39 particles with the Riesz repulsion 1/r⁶ in a periodic 3D cell

39 identical classical particles lie in a periodic cell of volume 39, which is the primitive cell of an fcc lattice. They and their images interact by v(r) = 1/r⁶. Enclose e₀, the least value of the energy per particle e.

Bounds are rounded outwards (lower ones down, upper ones up). Gaps come from the printed bounds.

The edges are 3.807, 3.807, 3.807, and the wave exp(2πik·x) with indices (n₁ n₂ n₃) has k² = q/28.979, where q = 3n₁² + 3n₂² + 3n₃² − 2n₁n₂ − 2n₁n₃ − 2n₂n₃. Take Ewald's split v = s + w with s = ∫ exp(−τr²) τ² dτ/Γ(3) over τ > π, and let a hat denote the Fourier transform. Then e = b + ½ Σ s(r) + ½ Σ m ŵ(k). The first sum is over a particle's partners and images, averaged over particles, and the second over k ≠ 0, with m = |Σ exp(2πik·x)|²/1521. The constant is b = [ŵ(0) − w(0)]/2 = 2.584. Both sums are nonnegative, so e₀ ≥ 2.58.

A Bravais lattice fits if its reciprocal basis has integer indices with determinant ±39. The best found are:
basis | q | first three r (partners) | ½ Σ s | ½ Σ m ŵ | e, at most
(2 3 4) (1 −3 −1) (4 2 1) | 35, 35, 35 | 1.056 (4), 1.167 (8), 1.493 (4) | 0.78 | 0.30 | 3.67
(3 3 3) (2 −1 −2) (3 −1 2) | 27, 35, 40 | 1.056 (6), 1.167 (4), 1.317 (2) | 0.88 | 0.33 | 3.80
(3 0 0) (1 1 4) (2 3 −1) | 27, 36, 40 | 1.056 (6), 1.113 (2), 1.269 (4) | 0.89 | 0.34 | 3.82
(2 −1 2) (1 −1 −3) (2 4 3) | 27, 35, 35 | 1.056 (8), 1.363 (4), 1.493 (4) | 0.955 | 0.352 | 3.90
None of 304 numerical descents beats the first.

Following Delsarte and Yudin, move a function g(x) = Σ g_k cos(2πk·x)/39 from the first sum to the second. Both stay nonnegative if g lies below s summed over images and g_k ≥ −ŵ(k), and the bound rises by [g₀ − g(0)]/2. Linear programs find g, and Taylor bounds on boxes prove the inequality. Gaps are relative to the 1.09 between b and the upper bound. Unused waves have g_k = 0, so their ½ Σ m ŵ is dropped, which is listed for the best trial on the same scale. The relaxed (dual) optimum can give an unused wave an impossible m ≤ −0.002, and the first with k² < 5.5 is named.
q up to | waves | lower bound | gap | dropped | violated | seconds
8 | 26 | 2.63 | 95% | 28% | m(2 2 1) = −0.11 | 0.1
20 | 112 | 3.13 | 50% | 28% | m(3 3 2) = −0.18 | 0.3
35 | 228 | 3.25 | 39% | 6.1% | m(3 3 0) = −0.073 | 1.5
68 | 608 | 3.54 | 12% | under 0.1% | m(5 5 2) = −0.14 | 2.5
104 | 1138 | 3.55 | 11% | under 0.1% | m(7 6 4) = −0.016 | 25
140 | 1806 | 3.55 | 11% | under 0.1% | m(6 6 0) = −0.12 | 18
So 3.55 ≤ e₀ ≤ 3.67.

Some waves of the best certificate, with m averaged over those related by symmetry (uncertified; 0 means zero within the solvers' tolerance):
indices | number | q | k | ŵ | ŵ + g_k | m, relaxed | m, trial
(1 1 1) | 8 | 3 | 0.322 | 5.46 | 8.32 | 0 | 0
(1 1 0) | 6 | 4 | 0.372 | 4.57 | 7.08 | 0 | 0
(2 1 1) | 12 | 8 | 0.525 | 2.37 | 3.78 | 0 | 0
(2 2 1) | 24 | 11 | 0.616 | 1.50 | 2.36 | 0 | 0
(2 2 2) | 8 | 12 | 0.644 | 1.29 | 2.00 | 0 | 0
(2 2 0) | 6 | 16 | 0.743 | 0.730 | 1.03 | 0 | 0
(3 2 2) | 24 | 19 | 0.810 | 0.481 | 0.606 | 0 | 0
(3 2 1) | 24 | 20 | 0.831 | 0.419 | 0.509 | 0 | 0
(3 3 2) | 24 | 24 | 0.910 | 0.245 | 0.214 | 0 | 0
(3 3 1) | 24 | 27 | 0.965 | 0.165 | 0.10 | 0 | 0
(3 3 3) | 8 | 27 | 0.965 | 0.165 | 0.095 | 0 | 0
(4 2 2) | 12 | 32 | 1.051 | 0.0859 | 0.016 | 0 | 0
(4 3 2) | 48 | 35 | 1.099 | 0.0585 | 0 | 0.038 | 0.17
(3 3 0) | 6 | 36 | 1.115 | 0.0515 | 0 | 0.064 | 0.33
(4 3 3) | 24 | 36 | 1.115 | 0.0515 | 0 | 0.21 | 0
(4 3 1) | 24 | 40 | 1.175 | 0.0311 | 0 | 0.18 | 0
(4 4 3) | 24 | 43 | 1.218 | 0.0213 | 0 | 0.033 | 0
(4 4 2) | 24 | 44 | 1.232 | 0.0188 | 0 | 0.044 | 0
(4 4 4) | 8 | 48 | 1.287 | 0.0115 | 0.010 | 0 | 0
(5 3 2) | 24 | 52 | 1.340 | 0.00701 | 0.0034 | 0 | 0.17
Over all waves, and from unrounded values, the trial's ½ Σ (ŵ + g_k) m is 6% of the gap, with 6% from (5 3 2), and its pairs' s − g is the rest.

The infinite fcc crystal has e = 3.61. That lies within the enclosure, so no frustration is proved.